Be₂⁷⁺ at a bond length of 2, lowest σu state: from a local energy fitted at a few configurations to a proof

An electron moves around two fixed nuclei on the z axis: A, of charge 4, at z = −1, and B, of charge 4, at z = 1. Its distances are a from A and b from B. E is the lowest level with angular momentum 0 about the z axis that is odd in z. In atomic units, without the constant Coulomb energy between A and B,
  H = −∇²/2 + V, with V = −4/a − 4/b.
A large variational calculation gives E ≈ −9.97770 (computed), and the continuum for this symmetry starts at 0. The task is to prove a lower bound without a basis set.

Use the prolate spheroidal coordinates λ = (a + b)/2 and μ = (a − b)/2, and let p = λ² − μ², so that λ ≥ 1, −1 ≤ μ ≤ 1 and V = −8λ/p. The lowest state is unique and has no nodes beyond those that its symmetry forces, so it is χ times a function of λ and μ that is even in μ, where χ = z. As ∇²χ = 0, ∇²(χf) = χΔf, where Δf = ∇²f + 2∇χ·∇f/χ. Then
  |∇λ|² = (λ² − 1)/p, |∇μ|² = (1 − μ²)/p, ∇λ·∇μ = 0, Δλ = 4λ/p − 2/(λp), Δμ = 2/(μp) − 4μ/p.

The local energy of φ = χ exp(−S) is
  W = Hφ/φ = V + ΔS/2 − |∇S|²/2.
For any state ψ of this form, integration by parts gives ⟨ψ|H − W|ψ⟩ = ∫|∇ψ − ψ∇φ/φ|²/2 ≥ 0, so E ≥ inf W (Barta's inequality). Here S must be finite inside the region. It may have cusps, but no kink across a surface, which would add a delta function to W. It is easy to choose the coefficients that maximize the lowest W on a sample of configurations, but that proves nothing, since the optimum tends to push W down wherever it is not sampled. So minimize W numerically to find a counterexample, a simple configuration where W is lower, add it to the sample, and optimize again. The coefficients are rounded one at a time, optimizing the rest again. Rounding can lower W a little. The final bound is a round number just below inf W, and its gap to E comes from the printed numbers. Where W can diverge, the constraint is that its leading coefficient is not negative. Limits are for ε → 0⁺.

Take S = αλ + βμ²/λ + γ ln(2 + μ²), for which
  W = β(1 − μ²)/(λp) + (2β − α)/(λp) + βμ²(λ² − 1)/(λ³p) + βμ²/(λ³p) + 2(α − 4)λ/p − 6βμ²/(λp) + γ(1 − μ²)/(p(2 + μ²)) + 2γ/(p(2 + μ²)) − 4γμ²/(p(2 + μ²)) − 2γμ²(1 − μ²)/(p(2 + μ²)²) − (α − βμ²/λ²)²(λ² − 1)/(2p) − (1 − μ²)(2βμ/λ + 2γμ/(2 + μ²))²/(2p).
The last two terms of S were picked by scanning about 19 simple ones, with constants sized from the variational wave function. That scan already optimized S over all configurations, and proved E ≥ −10.47 with
  S = 4.56λ − 0.6μ²/λ − 2.7 ln(2 + μ²).
Here the coefficients are found again from a sample, and the known optimum's gap to E sets how finely to round, and when to stop.

Begin with a sample of typical configurations, drawn at random from the variational wave function and moved to the nearest points of a coarse grid:
  λ = 1.04, μ = 1 (on the axis, 0.040 from B): W ≈ −101.96 + 13.707α − 35.351β − 8.1699γ − (0.70711α − 0.65376β)²
  λ = 1.4, μ = 1 (on the axis, 0.40 from B): W ≈ −11.67 + 2.173α − 2.232β − 0.6944γ − (0.7071α − 0.3608β)²
  λ = 1.6, μ = 0.5 (1.1 from B): W ≈ −5.54 + 1.11α + 0.406β + 0.305γ − (0.581α − 0.0567β)² − (0.252β + 0.179γ)²
  λ = 1.2, μ = 0.5 (0.70 from B): W ≈ −8.07 + 1.32α + 1.05β + 0.591γ − (0.43α − 0.0746β)² − (0.468β + 0.249γ)²

Round 1. The best coefficients for the sample are about γ = 2.7, β = −2.86 and α = 1.78, and the lowest W in it is then −8.54. That is above the computed E, so W must be lower somewhere else.
A counterexample is λ = 1, μ = 0.9 (between A and B, 0.10 from B), where
  W ≈ −42.105 + 5.2632α − 9.7895β − 2.1718γ − (1.2728β + 0.45295γ)².
With these coefficients that is −16.45. Add it to the sample.

Round 2. The best coefficients for the sample are about γ = 0.44, β = −2.5 and α = 3.355, and the lowest W in it is then −9.83. That is above the computed E, so W must be lower somewhere else.
A counterexample is λ = 1, μ = 0.7 (between A and B, 0.30 from B), where
  W ≈ −15.69 + 1.961α + 0.1176β + 0.275γ − (0.9899β + 0.3976γ)².
With these coefficients that is −14.57. Add it to the sample.

Round 3. The best coefficients for the sample are about γ = −4.2, β = −0.081 and α = 4.94, and the lowest W in it is then −10.24.
A counterexample is λ = 1 + ε, μ = 1 (at B), where
  εW → α/2 − 3β/2 − γ/3 − 4.
With these coefficients that is −0.0085, so W → −∞. Add it to the sample.

Round 4. The best coefficients for the sample are about γ = −4.2, β = −0.087 and α = 4.94, and the lowest W in it is then −10.25.
A counterexample is λ = 1/ε + 1, μ = 0 (far away, in the midplane), where
  W → −α²/2.
With these coefficients that is −12.20. Add it to the sample.

Round 5. The best coefficients for the sample are about γ = −2.7, β = −0.6 and α = 4.55, and the lowest W in it is then −10.37.
A counterexample is λ = 1, μ = 0.8 (between A and B, 0.20 from B), where
  W ≈ −22.222 + 2.7778α − 2.3333β − 0.39409γ − (1.1314β + 0.42855γ)².
With these coefficients that is −10.49. Add it to the sample.

Round 6. The best coefficients for the sample are about γ = −2.67, β = −0.58 and α = 4.563, and the lowest W in it is then −10.41.
A counterexample is λ = 1.1, μ = 1 (on the axis, 0.10 from B), where
  W ≈ −41.905 + 6.1472α − 12.987β − 3.1746γ − (0.70711α − 0.58439β)².
With these coefficients that is −10.56. Add it to the sample.

Round 7. The best coefficients for the sample are about γ = −2.67, β = −0.6 and α = 4.564, and the lowest W in it is then −10.42.
A counterexample is λ = 1.2, μ = 1 (on the axis, 0.20 from B), where
  W ≈ −21.82 + 3.561α − 5.682β − 1.515γ − (0.7071α − 0.491β)².
With these coefficients that is −10.52. Add it to the sample.

Round 8. The best coefficients for the sample are about γ = −2.8, β = −0.55 and α = 4.57, and the lowest W in it is then −10.46.
No configuration is much lower now. With S = 4.57λ − 0.55μ²/λ − 2.8 ln(2 + μ²), the inequality W ≥ −10.51, with its denominators cleared, was verified rigorously for all configurations by Bernstein subdivision. That proves E ≥ −10.51, which leaves a gap of 0.53 to the computed E. This bound is worse than the −10.47 that the scan had already proved. Without rounding, the lowest W in the sample could reach −10.45 (computed). So no coefficients can give more than about that, and the rest of the gap needs more terms.